Replacing the long-range repulsion in the dication of benzocyclobutadiene by a short-range lower bound

The neutral parent is C₈H₆, with the SMILES C1=Cc2ccccc21. Its eight carbons, numbered in that order, have one π orbital each, and the nine bonds are 1–2–…–8, 1–8 and 3–8. The Hamiltonian is H = −t Σ hᵢⱼ + U Σ nᵢ↑nᵢ↓ + Σ Vᵢⱼ(nᵢ − 1)(nⱼ − 1), where hᵢⱼ = Σσ (c†ᵢσ cⱼσ + h.c.) hops along a bond. Here t = 2.4 eV and U = 11.13 eV. The geometry is idealized as flat, with bonds of 1.4 Å and regular rings. The last sum has each pair of atoms once. At r Å apart, Vᵢⱼ is the Mataga–Nishimoto form U/(1 + Ur/14.4) rounded to 0.01 eV, which at the shortest distances gives 5.35 eV at 1.40 Å, 4.40 eV at 1.98 Å and 3.87 eV at 2.425 Å.

E₀ is the lowest energy of this finite Pariser–Parr–Pople model with six π electrons. How much of the repulsion can a short-range model keep, while staying below it as an operator?

Bounds are rounded outwards (lower ones down, upper ones up), and the uniform repulsion W is rounded down. Errors come from the printed numbers.

Up to one-body terms the repulsion is ½Σᵢⱼ Vᵢⱼnᵢnⱼ, with Vᵢᵢ = U. Its rows for inequivalent atoms are:
atom 1: 11.13, 5.35, 4.40, 3.10, 2.68, 2.81, 3.60, 5.35
atom 3: 4.40, 5.35, 11.13, 5.35, 3.87, 3.52, 3.87, 5.35
atom 4: 3.10, 3.60, 5.35, 11.13, 5.35, 3.87, 3.52, 3.87
atom 5: 2.68, 2.81, 3.87, 5.35, 11.13, 5.35, 3.87, 3.52

Put xᵢ = nᵢ − ρᵢ, with ρ = (0.62, 0.62, 0.83, 0.81, 0.74, 0.74, 0.81, 0.83) rounded from the symmetry-averaged density of H's numerical ground state, so that Σxᵢ = 0; all eigenvalues below are on such neutral vectors. If V − W is positive semidefinite on them, dropping ½x·(V − W)x can only lower the energy. This is Onsager's argument, and it leaves the repulsion W and a one-body potential. The simpler model's ground state, tried in the full H, also gives an upper bound. A uniform on-site W can be as large as V's least eigenvalue, 4.502 eV, whose charge pattern is (0.28, −0.28, 0.50, −0.32, 0.26, −0.26, 0.32, −0.50). With W = 4.5 eV, the dropped term's mean in H's numerical ground state is spread over V's eigenvectors as follows.

eigenvalue v | ⟨x²⟩ along it | ½(v − 4.5)⟨x²⟩
4.502 | 0.6008 | 0.001
5.037 | 0.5581 | 0.150
5.268 | 0.5497 | 0.211
6.110 | 0.3466 | 0.279
6.878 | 0.3799 | 0.452
9.301 | 0.1877 | 0.451
12.036 | 0.1702 | 0.641

A small semidefinite program then chooses, for each of three ranges, a W that is positive semidefinite on neutral vectors and makes that mean nearly least, and V − W ⪰ 0 is checked exactly after rounding. The table has one entry of each symmetry class where some W isn't 0.

atom or pair | V | W on-site | W up to one bond | W up to two bonds
1 | 11.13 | 5.15 | 7.10 | 8.32
3 | 11.13 | 3.76 | 5.61 | 6.74
4 | 11.13 | 5.11 | 6.58 | 7.55
5 | 11.13 | 4.51 | 6.63 | 8.30
1–2 | 5.35 | 0 | 1.59 | 2.68
1–8 | 5.35 | 0 | 0.66 | 1.77
3–4 | 5.35 | 0 | 0.82 | 1.38
3–8 | 5.35 | 0 | 0.40 | 1.01
4–5 | 5.35 | 0 | 1.14 | 2.16
5–6 | 5.35 | 0 | 1.10 | 2.66
1–3 | 4.40 | 0 | 0 | 0.89
1–7 | 3.60 | 0 | 0 | 0.42
3–5 | 3.87 | 0 | 0 | 0.28
3–7 | 3.87 | 0 | 0 | −0.06
4–6 | 3.87 | 0 | 0 | 0.76

Each interacting model's energy is certified by Cholesky factorization in every spin sector, in about 2.6 s. The best determinant found, which breaks spin symmetry with |n↑ − n↓| up to 0.23, gives −13.101 eV, which is 1.672 eV above the last row's upper bound. Errors are measured from that bound, as shares of this correlation energy.

W | largest eigenvalue of V − W | dropped term's mean in H's state | Σ⟨nᵢ↑nᵢ↓⟩ in the simpler model | E₀ ≥ | E₀ ≤ | lower bound's error
none (Hartree) | 12.04 | 8.468 | 1.13 | −24.658 | −12.935 | 591%
uniform on-site | 7.54 | 2.185 | 0.76 | −17.151 | −14.524 | 142%
on-site | 7.31 | 2.025 | 0.75 | −16.984 | −14.538 | 132%
up to one bond | 3.71 | 0.577 | 0.69 | −15.384 | −14.735 | 37%
up to two bonds | 0.36 | 0.069 | 0.68 | −14.843 | −14.772 | 4.2%
all of V | 0.00 | 0.000 | 0.67 | −14.774 | −14.773 | –

Cutting V off in the fluctuations x, while keeping the one-body potential, isn't safe. Taking U alone or U and the bonds' Vᵢⱼ as W leaves least eigenvalues of −6.63 and −7.70 eV in V − W, and gives energies of about −8.616 and −14.991 eV, the first of which is above E₀.